Blume–Emery–Griffiths model on the garnet lattice, with J₁, J₂, J₃, K₁ and D

The infinite garnet lattice has sites (0,2,−3), (−1,0,−2), (3,0,−2), (0,−2,−1), (2,−3,0), (−2,−1,0), (2,1,0), (−2,3,0), (0,2,1), (−3,0,2), (1,0,2), (0,−2,3), repeated with periods (4,4,4), (4,−4,4) and (−4,4,4), with metric R² = x² + y² + z². Each site has a spin S = 0 or ±1, and H = Σ J SᵢSⱼ + Σ K Sᵢ²Sⱼ² + Σ D Sᵢ², counting each pair once, with couplings labelled by symmetry class.

class | R² | example | pairs per site
1 | 6 | (2,1,0) to (0,2,1) | 2
2 | 14 | (−2,−1,0) to (0,2,1) | 4
3 | 16 | (2,−3,0) to (2,1,0) | 1

Bound the ground-state energy per site, E₀, for (J₁, J₂, J₃, K₁, D) = (3, −1, −1, −2, −1), (3, 1, 3, 1, 4) and (3, 1, 3, 1, 2).

With spatial averages Q = ⟨S²⟩, C = ⟨SᵢSⱼ⟩ and X = ⟨Sᵢ²Sⱼ²⟩, the energy per site is E = 2J₁C₁ + 4J₂C₂ + J₃C₃ + 2K₁X₁ + DQ. An inequality that holds in every state of a small cluster can be averaged over all the cluster's symmetry images. That makes it a linear constraint on these moments in any configuration, periodic or not. Below, a, b, c, … are the values on a cluster's sites, in order, and brackets give the classes of their pairs. Each step adds a constraint that the last optimum violates, and minimizes E again. The steps were picked from a wider search, with the final certificate known.

For (3, −1, −1, −2, −1), E = −Q + 6C₁ − 4C₂ − C₃ − 4X₁. Term by term, E ≥ −16 at the moments (Q, C₁, C₂, C₃, X₁) = (1, −1, 1, 1, 1).
On the triangle a (−2,−1,0), b (0,2,1), c (1,0,2) [bc in class 1; ab, ac in 2], the integer N = b+c−2a has ⟨N⟩ = 0 and ⟨N²⟩ = 6Q + 2C₁ − 8C₂, so N(N−1) ≥ 0 gives L₁ = 3Q + C₁ − 4C₂ ≥ 0. It was −2 at the last optimum; now linear programming gives E ≥ −14 at (1, −1, 1/2, 1, 1).
On the triangle a (2,−3,0), b (2,1,0), c (1,0,2) [bc in 1; ac in 2; ab in 3], (b+c−2a)(b+c−2a−1) ≥ 0 gives L₂ = 3Q + C₁ − 2C₂ − 2C₃ ≥ 0. It was −1; now E ≥ −27/2 at (1, −1, 1/2, 1/2, 1).
On (2,1,0), (0,2,1), (1,0,2) [all pairs in class 1], 2a² + 2b² + 2c² + 3ab + 3ac + 3bc − a²b² − a²c² − b²c² ≥ 0 in all 3³ states, so L₃ = 2Q + 3C₁ − X₁ ≥ 0. It was −2; now E ≥ −31/3 at (1, −1/3, 2/3, 2/3, 1).
On the sites of L₁, b² + c² − ab − ac + bc − b²c² ≥ 0 in all 3³ states, so L₄ = 2Q + C₁ − 2C₂ − X₁ ≥ 0. It was −2/3; now E ≥ −28/3 at (1, −1/3, 1/3, 1, 1).
On the sites of L₂, b² + c² − ab − ac + bc − b²c² ≥ 0 in all 3³ states, so L₅ = 2Q + C₁ − C₂ − C₃ − X₁ ≥ 0. It was −2/3; now E ≥ −26/3 at (1, −1/3, 1/3, 1/3, 1).
On a (−1,0,−2), b (−2,−1,0), c (2,1,0), d (−2,3,0), e (0,2,1), f (−3,0,2), g (1,0,2), add these lines, whose means follow the arrows:
  2(b² + e² + f² + g²) + c² + d² → 10Q
  2(bf + de) + ab + cg + eg → 7C₁
  −(ad + ae + bg) − 2(be + df + ef) → −9C₂
  −fg − 2bd → −3C₃
  −(c²g² + d²e² + e²g²) − 2b²f² → −5X₁
  af − cd → 0, in a further class 4′, with R² = 20
Over 3⁷ states the least sum is 0, so L₆ = 10Q + 7C₁ − 9C₂ − 3C₃ − 5X₁ ≥ 0. It was −4/3; now E ≥ −74/9 at (1, −1/3, 1/3, −1/9, 1).
The certificate is E + 74/9 = (19/18)L₃ + (1/2)L₄ + (1/3)L₆ + (67/9)(1 − Q) + (7/9)(1 − X₁), in which no term is negative. From above, a search of periodic cells suggests S = −1 at (2,−1,−4), (−1,0,−2), (1,4,−2), (4,2,−1), (0,2,1), (5,0,2), (3,4,2), (2,−1,4), (−2,5,4), (0,2,5), (0,−2,7), (2,1,8); otherwise S = +1, with periods (8,0,0), (0,8,0), (4,4,12) (36-site cell). Per cell SᵢSⱼ sums to −24 over 72, 48 over 144 and −4 over 36 pairs, which matches the optimum, so E₀ = −74/9.
Relative to the ordering energy (a uniformly random configuration’s energy minus this one’s), −22/9 + 74/9 = 52/9, the gap went 135%, 100%, 91%, 37%, 19%, 7.7%, 0, and dropping one constraint reopens it to 37% (L₃), 5.1% (L₄) or 7.7% (L₆). For general couplings the multipliers are (12J₁ + 12J₂ + 5J₃)/18 on L₃, (3J₃ − 4J₂)/2 on L₄, −J₃/3 on L₆, (12J₁ − 24J₂ + 2J₃ − 9D)/9 on (1 − Q) and (12J₂ − 6J₁ − J₃ − 18K₁)/9 on (1 − X₁). Varying D alone, the proof holds for D ≤ 58/9.

For (3, 1, 3, 1, 4), E = 4Q + 6C₁ + 4C₂ + 3C₃ + 2X₁. With L₁ to L₆, E ≥ −7 at (0, 0, −1, −1, 0).
On the sites of L₂, a² + b² + 2ab + ac + bc ≥ 0 in all 3³ states, so L₇ = 2Q + C₁ + C₂ + 2C₃ ≥ 0. It was −3; now E ≥ −9/2 at (1, −2/3, −1, −1/6, 0).
On (2,1,0), (0,2,1) [in class 1], ab + a²b² ≥ 0 in all 3² states, so L₈ = C₁ + X₁ ≥ 0. It was −2/3; now E ≥ −11/4 at (1, −1/2, −1, −1/4, 1/2).
On the sites of L₈, −a² − b² + a²b² ≥ −1 in all 3² states, so L₉ = 1 − 2Q + X₁ ≥ 0. It was −1/2; now E ≥ −8/3 at (2/3, −1/3, −1, 0, 1/3).
On the sites of L₁, 2a² + 2ab + 2ac + bc + b²c² ≥ 0 in all 3³ states, so L₁₀ = 2Q + C₁ + 4C₂ + X₁ ≥ 0. It was −8/3; now E ≥ −1 at (2/3, −1/3, −1/3, −1/3, 1/3).
On a (−2,−1,0), b (−2,3,0), c (0,2,1), d (−3,0,2), e (1,0,2), add:
  4(a² + d²) + 2(b² + e²) → 12Q
  4ad + 3(bc + ce) → 10C₁
  4(ac + cd) + 2(ae + bd) → 12C₂
  6(ab + de) → 12C₃
  b²c² + c²e² → 2X₁
Over 3⁵ states the least sum is 0, so L₁₁ = 6Q + 5C₁ + 6C₂ + 6C₃ + X₁ ≥ 0. It was −4/3; now E ≥ −1/3 at (2/3, −1/3, −1/3, −1/9, 1/3).
On a (4,−2,−3), b (−1,0,−2), c (3,0,−2), d (0,−2,−1), e (2,−3,0), f (2,1,0), g (4,−2,1), k (1,0,2), l (5,0,2), m (0,−2,3), add:
  2(c² + d² + e² + f² + g² + k²) + a² + b² + l² + m² → 16Q
  2(ac + bd + cf + de + eg + fk + gl + km) → 16C₁
  2(cd + ce + cg + df + dk + ek + fg + gk) + ae + bf + em + fl → 20C₂
  4ef + 2(ag + bc + dm + kl) → 12C₃
Over 3¹⁰ states the least sum is 0, so L₁₂ = 4Q + 4C₁ + 5C₂ + 3C₃ ≥ 0. It was −2/3; now E ≥ 0 at (0, 0, 0, 0, 0).
The certificate is E = (1/4)L₃ + 2L₈ + (1/4)L₁₁ + (1/2)L₁₂. Take S = 0 everywhere. Per cell SᵢSⱼ sums to 0 over 24, 0 over 48 and 0 over 12 pairs, which matches the optimum, so E₀ = 0.
Relative to the ordering energy, 32/9, the gap went 197%, 127%, 77%, 75%, 28%, 9.4%, 0, and dropping one constraint reopens it to 5.6% (L₃), 19% (L₈), 1.3% (L₁₁) or 9.4% (L₁₂). For general couplings the multipliers are (6J₁ − 4J₂ + 3J₃ − 6K₁ − 4D)/4 on L₃, 6K₁ + 6D − 6J₁ − 4J₃ on L₇, (8K₁ + 5D − 4J₁ − 4J₃)/2 on L₈, (14J₁ − 4J₂ + 11J₃ − 14K₁ − 14D)/4 on L₁₁ and (4J₂ + 6K₁ + 6D − 6J₁ − 5J₃)/2 on L₁₂. Varying D alone, the proof holds for 4 ≤ D ≤ 57/14.

For (3, 1, 3, 1, 2), E = 2Q + 6C₁ + 4C₂ + 3C₃ + 2X₁. With L₁ to L₁₂, E ≥ −4/3 at (2/3, −1/3, 0, −4/9, 1/3).
On a cluster of 7 sites, optimized weights (not listed), checked on all 3⁷ states, give L₁₃ = 18 + 34Q + 87C₁ + 84C₂ + 60C₃ + 37X₁ ≥ 0. It was −8/3; now E ≥ −11/9 at (2/3, −1/3, 1/9, −5/9, 1/3).
On the sites of L₁₁, add:
  a² + b² + d² + e² − c² → 3Q
  2ad + bc + ce → 4C₁
  ac + ae + bd + cd → 4C₂
  3(ab + de) → 6C₃
  a²d² + b²c² + c²e² → 3X₁
Over 3⁵ states the least sum is −1, so L₁₄ = 1 + 3Q + 4C₁ + 4C₂ + 6C₃ + 3X₁ ≥ 0. It was −2/9; now E ≥ −40/33 at (2/3, −1/3, 2/33, −16/33, 1/3).
The certificate is E + 40/33 = (67/132)L₃ + (15/44)L₈ + (23/66)L₉ + (1/22)L₁₃ + (1/22)L₁₄. Take S = −1 at (1,0,−6), (−1,4,−6), (−2,1,−4), (2,3,−4), (3,0,−2), (5,4,−2), (0,−2,−1), (0,2,1), (5,0,2), (3,4,2), (2,−1,4), (−2,5,4), (−1,0,6), (1,4,6), (4,2,7), (4,−2,9); S = +1 at (5,0,−6), (3,4,−6), (2,−1,−4), (−2,5,−4), (−1,0,−2), (1,4,−2), (4,2,−1), (4,−2,1), (1,0,2), (−1,4,2), (−2,1,4), (2,3,4), (3,0,6), (5,4,6), (0,−2,7), (0,2,9); otherwise S = 0, with periods (8,0,0), (0,8,0), (0,0,16) (48-site cell). Per cell SᵢSⱼ sums to −32 over 96, 16 over 192 and −24 over 48 pairs, and the moments are (2/3, −1/3, 1/12, −1/2, 1/3), so −40/33 ≤ E₀ ≤ −7/6. The gap, (1/22)·1 = 1/22, comes from L₁₃ = 1. The search did not close it.
Relative to the ordering energy, 20/9 + 7/6 = 61/18, the gap went 4.9%, 1.6%, 1.3%, and dropping one constraint widens it to 18% (L₃), 4.7% (L₈), 6.5% (L₉), 4.9% (L₁₃) or 1.6% (L₁₄). The simpler choice of S = −1 at (0,−2,−5), (0,2,−3), (3,0,−2), (−2,−1,0), (2,5,0), (0,2,1), (4,2,3), (2,−1,4), (−2,5,4), (−1,0,6), (1,4,6), (1,0,10); S = +1 at (1,0,−6), (−1,0,−2), (1,4,−2), (2,1,0), (−2,3,0), (4,−2,1), (0,−2,3), (−2,1,4), (2,3,4), (3,0,6), (0,−2,7), (0,2,9); otherwise S = 0, with periods (8,0,0), (0,8,0), (4,4,12) (36-site cell) has moments (2/3, −1/3, 0, −1/3, 1/3), so the certificate's nonzero terms are L₁₃ = 4 and L₁₄ = 2/3, and it lies (1/22)·4 + (1/22)·(2/3) = 7/33 above the lower bound.

The searches whose results were kept took 1 s.